An exciton in a spherical nanocrystal

An electron (1) and a hole (2) have the mass ratio m₂/m₁ = 3. In excitonic units, without image forces, H = −0.375∇₁² − 0.125∇₂² − 1/r₁₂, in the continuum ball r < 0.25, with ψ = 0 at its wall. Enclose E, the lowest L = 0 level.

Bounds are rounded outwards (lower ones, floors and orbital energies down, and upper ones and Ritz values up). Gaps and differences come from the printed numbers.

With T₁ and T₂ the kinetic terms, 0.1T₁ + 0.005T₂ − 1/r₁₂ is hydrogen-like with 1/μ = 0.07625, so it's at least −μ/2 ≥ −6.6. The rest, with 0.9T₁ and 0.995T₂, has independent particles. Their orbitals, bounded by local energies and named as in hydrogen, put floors under the first levels. The last column is an estimate from above, from the largest basis below.
level | orbitals | their energies | floor | Ritz value
1 | 1s 1s | 53.2, 19.6 | 66.2 | 71.7
2 | 1s 2s | 53.2, 78.5 | 125.1 | 131.0
3 | 2p 2p | 109.0, 40.1 | 142.5 | 153.9
4 | 2p 3p | 109.0, 118.7 | 221.1 | 229.5
5 | 1s 3s | 53.2, 176.7 | 223.3 | 233.3
Given a floor ρ under level 2, Temple's inequality is E ≥ ⟨H⟩ − variance/(ρ − ⟨H⟩) for ⟨H⟩ < ρ. Lehmann's method optimizes it, and can use any later floor that exceeds the previous level's Ritz value, as at levels 2, 3 and 4.

Let x₁, x₂ and x₁₂ be the distances in units of the radius. Trial functions are (1 − x₁)(1 − x₂) times a polynomial Q in them.
Q = 1 has, in the unit ball, ⟨−½∇₁²⟩ = 5, ⟨−½∇₂²⟩ = 5 and ⟨1/x₁₂⟩ = 25/14. In H these count 12, 4 and −4 times. So ⟨H⟩ ≈ 60.00 + 20.00 − 7.14, and E ≤ 72.9. With variance 827.9, Temple subtracts 827.9/52.24: E ≥ 57.0, which is weaker than level 1's floor.
Q = 4 − x₁₂ has ⟨−½∇₁²⟩ = 2937/584, ⟨−½∇₂²⟩ = 2937/584 and ⟨1/x₁₂⟩ = 29485/15184. So ⟨H⟩ ≈ 60.35 + 20.12 − 7.77, and E ≤ 72.7. With variance 638.1, Temple subtracts 638.1/52.4: E ≥ 60.5, which is weaker than level 1's floor.
Q = 22 + 29x₁ + 26x₂ − 8x₁₂ − 25x₁² − 3x₁x₂ − 27x₂² − x₁x₁₂ + 2x₂x₁₂ + 2x₁₂² has ⟨−½∇₁²⟩ ≈ 4.94325, ⟨−½∇₂²⟩ ≈ 4.95241 and ⟨1/x₁₂⟩ ≈ 1.86656. So ⟨H⟩ ≈ 59.32 + 19.81 − 7.47, and E ≤ 71.7. With variance 6.081, Temple subtracts 6.081/53.44: E ≥ 71.5.

All Q up to a given degree, with gaps relative to ⟨1/r₁₂⟩ ≈ 7.46:
degree | functions | level whose floor is used | Lehmann lower | Ritz upper | relative gap | seconds, given the integrals
0 | 1 | 2 | 57 | 72.9 | 2.1 | 0.006
1 | 4 | 2 | 63.8 | 72.52 | 1.2 | 0.01
2 | 10 | 4 | 71.633 | 71.6615 | 0.0038 | 0.01
3 | 20 | 4 | 71.645 | 71.6590 | 0.0019 | 0.01
4 | 35 | 4 | 71.65693 | 71.657062 | 1.8e-5 | 0.02
5 | 56 | 4 | 71.657018 | 71.6570504 | 4.3e-6 | 0.02
7 | 120 | 4 | 71.6570459 | 71.65704801 | 2.8e-7 | 0.03
9 | 220 | 4 | 71.65704758 | 71.65704794 | 4.8e-8 | 0.08
The first of these printed bounds to beat the floor 66.2 is at degree 2.

At degree 5, keeping only some powers of x₁₂, with the best Ritz value standing for E:
powers | functions | Lehmann | Ritz | E − Lehmann | Ritz − E
0 only | 21 | 71.43 | 71.77 | 0.23 | 0.11
0, 2, 4 | 34 | 71.575 | 71.670 | 0.082 | 0.013
0, 1 | 36 | 71.648 | 71.6602 | 0.0090 | 0.0032

The best function's kinetic energies are 59.32 and 19.80 (uncertified). First-order theory gives π²/0.125 − 1.78607/0.25 ≈ 71.813, which misses a correlation energy of 0.16. As the radius varies:
radius | lower | upper
0.15 | 207.264 | 207.265
0.2 | 114.285 | 114.286
0.25 | 71.657 | 71.658
0.3 | 48.720 | 48.721